20 particles with the Coulomb repulsion 1/r in a periodic 2D cell

20 identical classical particles lie in a periodic cell of area 20, which is a square. They and their images interact by v(r) = 1/r, in a uniform neutralizing background. Enclose e₀, the least value of the energy per particle e.

Bounds, including those on the frustration, are rounded outwards (lower ones down, upper ones up) after allowing for numerical error, which can move even a round value. Gaps come from the printed bounds.

The edges are 4.472, 4.472, and the wave exp(2πik·x) with indices (n₁ n₂) has k² = q/20, where q = n₁² + n₂². Take Ewald's split v = s + w with s = erfc(√π r)/r, and let a hat denote the Fourier transform. Then e = b + ½ Σ s(r) + ½ Σ m ŵ(k). The first sum is over a particle's partners and images, averaged over particles, and the second over k ≠ 0, with m = |Σ exp(2πik·x)|²/400. The constant is b = [−ŝ(0) − w(0)]/2 = −2. Both sums are nonnegative, so e₀ ≥ −2.0001.

A Bravais lattice fits if its reciprocal basis has integer indices with determinant ±20. The best found are:
basis | q | first three r (partners) | ½ Σ s | ½ Σ m ŵ | e, at most
(2 −4) (3 4) | 20, 25 | 1 (2), 1.118 (4), 1.803 (4) | 0.0213 | 0.0213 | −1.9574
(2 4) (4 −2) | 20, 20 | 1 (4), 1.414 (4), 2 (4) | 0.02493 | 0.02493 | −1.9501
(1 4) (5 0) | 17, 25 | 0.922 (2), 1.118 (2), 1.265 (2) | 0.0284 | 0.0284 | −1.9432
(4 0) (2 5) | 16, 29 | 0.894 (2), 1.204 (4), 1.746 (4) | 0.03215 | 0.03215 | −1.9357
None of 304 numerical descents beats the first.

Following Delsarte and Yudin, move a function g(x) = Σ g_k cos(2πk·x)/20 from the first sum to the second. Both stay nonnegative if g lies below s summed over images and g_k ≥ −ŵ(k), and the bound rises by [g₀ − g(0)]/2. Linear programs find g, and Taylor bounds on boxes prove the inequality. Gaps are relative to the 0.0426 between b and the upper bound. Unused waves have g_k = 0, so their ½ Σ m ŵ is dropped, which is listed for the best trial on the same scale. The relaxed (dual) optimum can give an unused wave an impossible m ≤ −0.002, and the first with k² < 5.5 is named.
q up to | waves | lower bound | gap | dropped | violated | seconds
5 | 20 | −1.9946 | 87% | 50% | m(2 2) = −0.73 | 0.09
13 | 44 | −1.9807 | 55% | 50% | m(4 1) = −0.12 | 0.1
20 | 68 | −1.9739 | 39% | 21% | m(5 2) = −0.10 | 0.2
41 | 136 | −1.9596 | 5.2% | under 0.1% | m(6 3) = −0.28 | 0.2
65 | 212 | −1.9588 | 3.3% | under 0.1% | m(9 0) = −0.023 | 0.5
100 | 316 | −1.9588 | 3.3% | under 0.1% | m(10 2) = −0.16 | 0.5
So −1.9588 ≤ e₀ ≤ −1.9574.

Some waves of the best certificate, with m averaged over those related by symmetry (uncertified; 0 means zero within the solvers' tolerance):
indices | number | q | k | ŵ | ŵ + g_k | m, relaxed | m, trial
(1 0) | 4 | 1 | 0.224 | 2.57 | 2.60 | 0 | 0
(1 1) | 4 | 2 | 0.316 | 1.35 | 1.37 | 0 | 0
(2 0) | 4 | 4 | 0.447 | 0.586 | 0.580 | 0 | 0
(2 1) | 8 | 5 | 0.500 | 0.420 | 0.407 | 0 | 0
(2 2) | 4 | 8 | 0.632 | 0.178 | 0.155 | 0 | 0
(3 0) | 4 | 9 | 0.671 | 0.138 | 0.114 | 0 | 0
(3 1) | 8 | 10 | 0.707 | 0.108 | 0.0827 | 0 | 0
(3 2) | 8 | 13 | 0.806 | 0.0537 | 0.0301 | 0 | 0
(4 0) | 4 | 16 | 0.894 | 0.0279 | 0.00891 | 0 | 0
(4 1) | 8 | 17 | 0.922 | 0.0226 | 0.00499 | 0 | 0
(3 3) | 4 | 18 | 0.949 | 0.0183 | 0.0028 | 0 | 0
(4 2) | 8 | 20 | 1.000 | 0.0122 | 0 | 0.23 | 0.25
(4 3) | 8 | 25 | 1.118 | 0.00454 | 0 | 0.25 | 0.25
(5 0) | 4 | 25 | 1.118 | 0.00454 | 0 | 0.37 | 0.50
(5 1) | 8 | 26 | 1.140 | 0.00374 | 0 | 0.10 | 0
(5 2) | 8 | 29 | 1.204 | 0.00211 | 0.00072 | 0 | 0
(4 4) | 4 | 32 | 1.265 | 0.00120 | 0.0021 | 0 | 0
(5 3) | 8 | 34 | 1.304 | 0.000830 | 0.0021 | 0 | 0
Over all waves, and from unrounded values, the trial's ½ Σ (ŵ + g_k) m is under 1% of the gap, and its pairs' s − g is the rest.

The infinite triangular crystal has e = −1.96052. This cell provably frustrates it, by between 0.0017 and 0.0032 per particle.